Bounds on the charge gap of a C₉H₉ radical with one triangle in the Pariser–Parr–Pople model

The molecule is C₉H₉, with the SMILES [CH2]C(C=C)=CC=C1C=C1. Its nine carbons, numbered in that order, have one π orbital each, and the nine bonds are 1–2–3–4, 5–6–7–8–9, 2–5 and 7–9. The Hamiltonian is H = −t Σ hᵢⱼ + U Σ nᵢ↑nᵢ↓ + Σ Vᵢⱼ(nᵢ − 1)(nⱼ − 1), where hᵢⱼ = Σσ (c†ᵢσ cⱼσ + h.c.) hops along a bond. Here t = 2.4 eV and U = 11.26 eV. The geometry is idealized as flat, with bonds of 1.4 Å, regular rings, radial bonds from the rings and 120° angles in the chains; 5–2–3–4, 3–2–5–6, 2–5–6–7 and 5–6–7–9 are trans. The last sum has each pair of atoms once. At r Å apart, Vᵢⱼ is Ohno's form U/√(1 + (Ur/14.4)²) rounded to 0.01 eV, which at the shortest distances gives 7.59 eV at 1.40 Å, 5.25 eV at 2.425 Å and 4.81 eV at 2.705 Å.

E(N) is the lowest energy of this finite lattice model with N π electrons and any spin. We bound Δ = E(10) + E(8) − 2E(9), the model's ionization energy less its electron affinity.

Bounds are rounded outwards (lower ones down, upper ones up). Differences and percentages come from the printed numbers.

The Hückel levels are −5.3928, −4.5105, −2.4000, −1.3319, 0.8335, 1.9247, 2.4000, 3.6770 and 4.8000 eV, so nine free electrons leave an open shell, with one in the orbital at 0.8335 eV. Atom by atom, the frontier orbital is (0.60, −0.21, −0.08, 0.24, −0.44, 0.36, 0.32, −0.24, −0.24) at 0.8335 eV. The interaction alone is least for occupations such as 111111110, 111111111 and 211111111, with 8, 9 and 10 electrons.

energy | N = 8 | N = 9 | N = 10 | second difference
free electrons | −27.2704 | −26.4369 | −25.6034 | 0.0000
least interaction energy | 0 | 0 | 11.26 | 11.26
best determinant found (upper bounds) | −20.735 | −17.168 | −7.596 | 6.005
Lanczos vector (upper bounds) | −21.853 | −18.285 | −8.359 | 6.358

The Lanczos vectors have spins 0, 1/2 and 1. To prove Δ > 0, lower bounds on E(8) and E(10) must add up to more than 2×(−18.285) = −36.570 eV. For each N we minimize ⟨H⟩ over moments for which ⟨A†B⟩ is a positive semidefinite matrix and ⟨A†(Σnᵢ − N)⟩ = 0, and verify the dual solution in interval arithmetic. For N = 9 every multiplet has a member with total Sᶻ = ½, so that is fixed too. Rung 0 draws A and B from 1, cᵢσ, nᵢ, nᵢ↑nᵢ↓, cᵢ↑cᵢ↓ and the spins Sᵢ, and each later rung adds a family, all together with adjoints, spin-rotated images and i ↔ j.

rung | added | most moments | seconds | E(8) ≥ | E(9) ≥ | E(10) ≥ | Δ ≥ | Δ ≤
0 | – | 495 | 0.6 | −28.345 | −25.555 | −15.027 | −6.802 | 20.898
1 | nᵢ↓cᵢ↑ on the 9 atoms | 711 | 0.9 | −24.991 | −21.360 | −12.468 | −0.889 | 12.508
2 | c†ᵢσ cⱼσ′ and cᵢσ cⱼσ′ on the 9 bonds | 1855 | 8.3 | −22.667 | −18.909 | −9.769 | 4.134 | 7.606
3 | Sᶻᵢcⱼ↑ + S⁻ᵢcⱼ↓ on the 9 bonds | 2559 | 21 | −22.439 | −18.729 | −9.422 | 4.709 | 7.246
4 | nᵢcⱼ↑ on the 9 bonds | 3687 | 47 | −22.211 | −18.573 | −9.182 | 5.177 | 6.934

Rung 2 is the first to prove Δ > 0. By the last, nine electrons are favoured over both 8 and 10 for every chemical potential between −18.285 + 22.211 = 3.926 and −9.182 + 18.285 = 9.103 eV. The last brackets on the three energies are 0.358, 0.288 and 0.823 eV wide, which makes that on Δ 1.757 eV wide, or 28% of the trial states' |Δ|.

Rung 3 gives these bounds when it is told less about the sector.

rung 3 with | E(8) ≥ | E(9) ≥ | E(10) ≥ | Δ ≥ | Δ ≤
no condition on Sᶻ | −22.439 | −18.816 | −9.422 | 4.709 | 7.420
only ⟨Σnᵢ⟩ = N | −22.441 | −18.818 | −9.426 | 4.703 | 7.424

These are some of the last rung's uncertified moments, with the trial states' in brackets.

moment | N = 8 | N = 9 | N = 10
⟨n₁⟩ | 0.843 (0.850) | 1.034 (1.029) | 1.214 (1.184)
⟨n₂⟩ | 0.988 (1.020) | 1.014 (1.004) | 1.077 (1.086)
⟨n₃⟩ | 1.028 (1.043) | 0.998 (0.994) | 0.983 (0.960)
⟨n₄⟩ | 0.888 (0.914) | 1.023 (1.016) | 1.168 (1.144)
⟨n₅⟩ | 0.825 (0.779) | 1.026 (1.039) | 1.117 (1.070)
⟨n₆⟩ | 1.089 (1.118) | 1.085 (1.083) | 1.157 (1.236)
⟨n₇⟩ | 0.805 (0.765) | 1.018 (1.045) | 0.982 (0.827)
Σ⟨nᵢ↑nᵢ↓⟩ | 1.272 (1.350) | 1.547 (1.588) | 2.108 (2.237)

For the plain Hubbard model on the same graph, in units of t, rung 3 gives:

model | E(8) | E(9) | E(10) | Δ ≥ | trial Δ | Δ ≤
Hubbard, U = 1t | [−9.746, −9.720] | [−8.961, −8.922] | [−7.990, −7.944] | 0.108 | 0.180 | 0.258
Hubbard, U = 2t | [−8.491, −8.410] | [−7.306, −7.192] | [−5.760, −5.600] | 0.133 | 0.374 | 0.602
Hubbard, U = 4t | [−6.813, −6.600] | [−5.070, −4.840] | [−2.293, −1.839] | 0.574 | 1.241 | 1.701